Beyond T2 with three-electron density matrices: HSCHS with its S1–C–S2–H2 dihedral at 60°, (6e, 6o)

The model geometry is planar Cs, with these bond lengths in Å: C–S1 1.62; C–S2 1.73; C–H1 1.10; S2–H2 1.35. Angles: S1–C–S2 129°, H1–C–S2 110°, H2–S2–C 96°. Dihedral: S1–C–S2–H2 0°. From there the two halves turn rigidly about C–S2, until the dihedral S1–C–S2–H2 is 60°. H is the Coulomb Hamiltonian of 6 electrons in the 6 natural orbitals of a singlet CASSCF/cc-pVDZ solution, with 17 inner orbitals kept full. This finite model is defined by its integrals in double precision, and its lower bounds say nothing about the continuum.

Orbitals (main atomic weights):
1: σ(C–S2, C–H1); H1 1s 31%, C 2s 28%, C 2p 26%
2: σ(C–S2, C–H1); C 2p 47%, S2 3p 37%
3: π(C–S1); S1 3p 56%, C 2p 42%
4: π*(C–S1); C 2p 55%, S1 3p 42%
5: σ*(C–S2, C–H1); S2 3p 33%, C 2s 26%, C 2p 17%
6: σ*(C–H1); H1 1s 41%, C 2p 36%

The determinant Φ with occupations |222000⟩ lies at −834.0530 hartree. E is H's lowest singlet eigenvalue, in millihartree (mEh) from there, and −E will be called the correlation energy. How much of the gap that the two-electron conditions leave do the four three-electron conditions close, and which of them matter?

Energy bounds are rounded outwards (lower ones down, upper ones up). The gaps and percentages that follow come from the printed numbers.

⟨H⟩ is linear in the one- and two-electron density matrices (the moments), so its minimum under conditions that every state obeys is a lower bound, here certified in interval arithmetic. The minimizing moments are called the optimum. With annihilators a, occupations n = a†a and their total N, ⟨B†B⟩ ≥ 0 for any linear combination B of monomials aa (D), a†a† (Q) or a†a (G). For aaa (T1) or a†aa (T2), the three-electron terms cancel in ⟨B†B + BB†⟩ ≥ 0. The moments are spin-invariant, and obey the sum rules ⟨X(N − 6)⟩ = ⟨XS_z⟩ = 0 for X = 1 or a†a.

Full CI (175 singlet functions) gives a state Ψ with the leading weights |222000⟩ 0.931, |220200⟩ 0.045, |112011⟩ 0.0036, |202020⟩ 0.0028, |121110⟩ 0.0023, |202002⟩ 0.0023. Ψ proves E ≤ −70.3401 and is numerically exact, so a lower bound's gap to that is its own slack. With two-electron moments alone:
conditions | E ≥ | gap | gap over −E | seconds
DQG | −75.37 | 5.0299 | 7.2% | 0.1
DQG+T1 | −71.280 | 0.9399 | 1.3% | 0.3
DQG+T1+T2 | −70.4730 | 0.1329 | 0.19% | 1.6

T1 and T2 each ask only that a sum of two squares be positive. With three-electron moments as further unknowns, each square can be held positive alone: ⟨B†B⟩ ≥ 0 for B of type aaa (D3) and a†a†a† (Q3), which add up to T1, and a†aa (E3) and a†a†a (F3), which add up to T2. The sum rules, now also with X = a†a†aa, tie the 20 electron triples to the 15 pairs. The unknowns grow from 372 to 3,067, and the new conditions are matrices of these sizes.
operators | size
D3, Q3, spin 1/2 | 70
D3, Q3, spin 3/2 | 20
E3, F3, spin 1/2 | 216
E3, F3, spin 3/2 | 90

Each line below adds some of them to DQG+T1+T2. An eigenvalue is the least value of a condition's mean square over B with coefficients of norm 1, and the last column has those below −10⁻⁵ of the conditions left out, at the optimum found. That optimum is uncertified. Its three-electron moments do not enter ⟨H⟩ and need not be unique, so one violated inequality can sometimes be mended at no cost, even where the whole condition cannot.
added | E ≥ | gap over −E | share of the DQG+T1+T2 gap closed | seconds | eigenvalues
D3 and Q3 | −70.4728 | 0.19% | 0.2% | 28 | E3 −0.00088, F3 −0.00097
E3 | −70.3516 | 0.016% | 91% | 33 | Q3 −0.00010, F3 −0.00016
F3 | −70.3527 | 0.018% | 91% | 32 | D3 −0.00008, E3 −0.00014
E3 and F3 | −70.3417 | 0.0023% | 99% | 35 | –
all four | −70.3417 | 0.0023% | 99% | 38 | –

With D3 and Q3, the optimum violates F3, for example on orbitals 1, 2 [σ(C–S2, C–H1)], 3 [π(C–S1)], 4 [π*(C–S1)], 5 [σ*(C–S2, C–H1)] and 6 [σ*(C–H1)]. Take B₁ = a†₃↑a†₄↑a₃↓, B₂ = a†₁↑a†₃↑a₅↓ and B₃ = a†₂↑a†₃↑a₆↓.
rounded mean of | Ψ | optimum
B₁†B₁ = (1−n₃↑)n₃↓(1−n₄↑) = n₃↓ − n₃↑n₃↓ − n₃↓n₄↑ + n₃↑n₃↓n₄↑ | 0.000711 | 0.000741
B₂†B₂ = (1−n₁↑)(1−n₃↑)n₅↓ | 0.000237 | 0.000205
B₃†B₃ = (1−n₂↑)(1−n₃↑)n₆↓ | 0.000249 | 0.000158
B₁†B₂ = (1−n₃↑)a†₁↑a†₃↓a₅↓a₄↑ | 0.000380 | 0.000381
B₁†B₃ = (1−n₃↑)a†₂↑a†₃↓a₆↓a₄↑ | 0.000312 | 0.000234
B₂†B₃ = −(1−n₃↑)a†₂↑a†₅↓a₆↓a₁↑ | 0.000156 | 0.000010
For B = B₁ − B₂ − B₃, the last column gives ⟨B†B⟩ = 0.000741 + 0.000205 + 0.000158 − 2×0.000381 − 2×0.000234 + 2×0.000010 = −0.000106, against 0.000125 in Ψ. T2 lets this pass, because the optimum's ⟨BB†⟩ is about 1.8, which makes up for it. Imposing this 3×3 block alone gains next to nothing.

The optima can be compared with Ψ. In this selection, n with no arrow counts both spins.
rounded mean of | Ψ | all four | DQG+T1+T2 | DQG
n₁ | 1.979 | 1.979 | 1.979 | 1.976
n₂ | 1.977 | 1.977 | 1.977 | 1.976
n₃ | 1.903 | 1.903 | 1.903 | 1.897
n₄ | 0.098 | 0.098 | 0.098 | 0.104
n₅ | 0.022 | 0.022 | 0.022 | 0.025
n₆ | 0.020 | 0.020 | 0.020 | 0.023
a†₄↑a†₄↓a₃↓a₃↑ | −0.208 | −0.208 | −0.208 | −0.214
a†₅↑a†₅↓a₂↓a₂↑ | −0.054 | −0.054 | −0.054 | −0.061
a†₆↑a†₆↓a₂↓a₂↑ | −0.049 | −0.049 | −0.050 | −0.060

So −70.3417 ≤ E ≤ −70.3401. The three-electron conditions divide the gap by about 0.1329/0.0016 = 83, for 24 times the run time.